A contact force in a quadratic-plus-cubic potential

(a) A particle on the line has H = −d²/dx² − (1/2)δ(x) + V with V = 2|x|³ + x²/4 (ħ²/2m = 1). Enclose its lowest energy E₀.
(b) As in (a), with H = −d²/dx² − δ(x) + V.

Bounds are rounded outwards (lower ones down, upper ones up). Gaps and percentages come from the rounded numbers as printed.

(a) The ground state is even, so work on x > 0. The energy is ∫(ψ′² + Vψ²) − (1/4)ψ(0)². Completing the square with any W gives ∫((ψ′ + Wψ)² + Uψ²), with U = V + W′ − W², plus a boundary term. The boundary term is (W(0) − 1/4)ψ(0)², so W(0) = 1/4 gives E₀ ≥ inf U.

For W = 1/4, U = 2x³ + x²/4 − 1/16, and
  U + 1/16 = 2x³ + x²/4 ≥ 0
so E₀ ≥ −1/16 > −0.07.

With W = 1/4 + ax, inf U is largest near a = 1.18. For W = 1/4 + x, U = 2x³ + x²/4 + 1 − (x² + x/2 + 1/16), and
  U − 11/15 = 2x³ − 3x²/4 − x/2 + 49/240 = 2x(x − 1/2)² + (5/4)(x − 2/5)² + 1/240 ≥ 0
so E₀ ≥ 11/15 > 0.73.

Upper bound. In this form of the energy a trial state needs no condition at 0. Take ψ = (1 + 3x)φ with φ = e^(−5x/2), so that ψ′/φ = 1/2 − 15x/2. Averaging over the normalized φ², ⟨xⁿ⁺¹⟩/⟨xⁿ⟩ = (n + 1)/5, so ⟨x⟩ = 1/5, ⟨x²⟩ = 2/25, ⟨x³⟩ = 6/125, ⟨x⁴⟩ = 24/625 and ⟨x⁵⟩ = 24/625. Then
  norm = ⟨9x² + 6x + 1⟩ = 18/25 + 6/5 + 1 = 73/25
  kinetic = ⟨225x²/4 − 15x/2 + 1/4⟩ = 9/2 − 3/2 + 1/4 = 13/4
  potential = ⟨18x⁵ + 57x⁴/4 + 7x³/2 + x²/4⟩ = 432/625 + 342/625 + 21/125 + 1/50 = 1783/1250
Also ψ(0)²/∫φ² = 5, so E₀ ≤ (13/4 + 1783/1250 − 5/4)/(73/25) = 4283/3650 < 1.18.

Take ψ = (1 + 3x + 7x²)φ with φ = e^(−7x/2), so that ψ′/φ = −49x²/2 + 7x/2 − 1/2. Averaging over the normalized φ², ⟨xⁿ⁺¹⟩/⟨xⁿ⟩ = (n + 1)/7, so ⟨x⟩ = 1/7, ⟨x²⟩ = 2/49, ⟨x³⟩ = 6/343, ⟨x⁴⟩ = 24/2401, ⟨x⁵⟩ = 120/16807, ⟨x⁶⟩ = 720/117649 and ⟨x⁷⟩ = 720/117649. Then
  norm = ⟨49x⁴ + 42x³ + 23x² + 6x + 1⟩ = 24/49 + 36/49 + 46/49 + 6/7 + 1 = 197/49
  kinetic = ⟨2401x⁴/4 − 343x³/2 + 147x²/4 − 7x/2 + 1/4⟩ = 6 − 3 + 3/2 − 1/2 + 1/4 = 17/4
  potential = ⟨98x⁷ + 385x⁶/4 + 113x⁵/2 + 71x⁴/4 + 7x³/2 + x²/4⟩ = 1440/2401 + 9900/16807 + 6780/16807 + 426/2401 + 3/49 + 1/98 = 61885/33614
Also ψ(0)²/∫φ² = 7, so E₀ ≤ (17/4 + 61885/33614 − 7/4)/(197/49) = 72960/67571 < 1.08.

So 0.73 ≤ E₀ ≤ 1.08, a gap of 32% of the height above the sum of min V and the bare contact level (1.11). Numerically (uncertified) E₀ ≈ 1.044. On the same scale the lower bounds −0.07 and 0.73 miss it by 100% and 28%, and the upper bounds 1.18 and 1.08 by 12% and 3.2%.

(b) The energy is ∫(ψ′² + Vψ²) − (1/2)ψ(0)². The boundary term is (W(0) − 1/2)ψ(0)², so W(0) = 1/2 gives E₀ ≥ inf U.

For W = 1/2, U = 2x³ + x²/4 − 1/4, and
  U + 1/4 = 2x³ + x²/4 ≥ 0
so E₀ ≥ −1/4 = −0.25.

With W = 1/2 + ax, inf U is largest near a = 0.933. For W = 1/2 + x, U = 2x³ + x²/4 + 1 − (x² + x + 1/4), and
  U − 3/10 = 2x³ − 3x²/4 − x + 9/20 = 2x(x − 1/2)² + (5/4)(x − 3/5)² ≥ 0
so E₀ ≥ 3/10 = 0.3.

Upper bound. Take ψ = (1 + 5x/2)φ with φ = e^(−5x/2), so that ψ′/φ = −25x/4. Averaging over the normalized φ², ⟨xⁿ⁺¹⟩/⟨xⁿ⟩ = (n + 1)/5, so ⟨x⟩ = 1/5, ⟨x²⟩ = 2/25, ⟨x³⟩ = 6/125, ⟨x⁴⟩ = 24/625 and ⟨x⁵⟩ = 24/625. Then
  norm = ⟨25x²/4 + 5x + 1⟩ = 1/2 + 1 + 1 = 5/2
  kinetic = ⟨625x²/16⟩ = 25/8
  potential = ⟨25x⁵/2 + 185x⁴/16 + 13x³/4 + x²/4⟩ = 12/25 + 111/250 + 39/250 + 1/50 = 11/10
Also ψ(0)²/∫φ² = 5, so E₀ ≤ (25/8 + 11/10 − 5/2)/(5/2) = 69/100 = 0.69.

So 0.300 ≤ E₀ ≤ 0.690, a gap of 46% of the height above the sum of min V and the bare contact level (0.851). Numerically (uncertified) E₀ ≈ 0.6008. On the same scale the lower bounds −0.250 and 0.300 miss it by 100% and 35%, and the upper by 10%.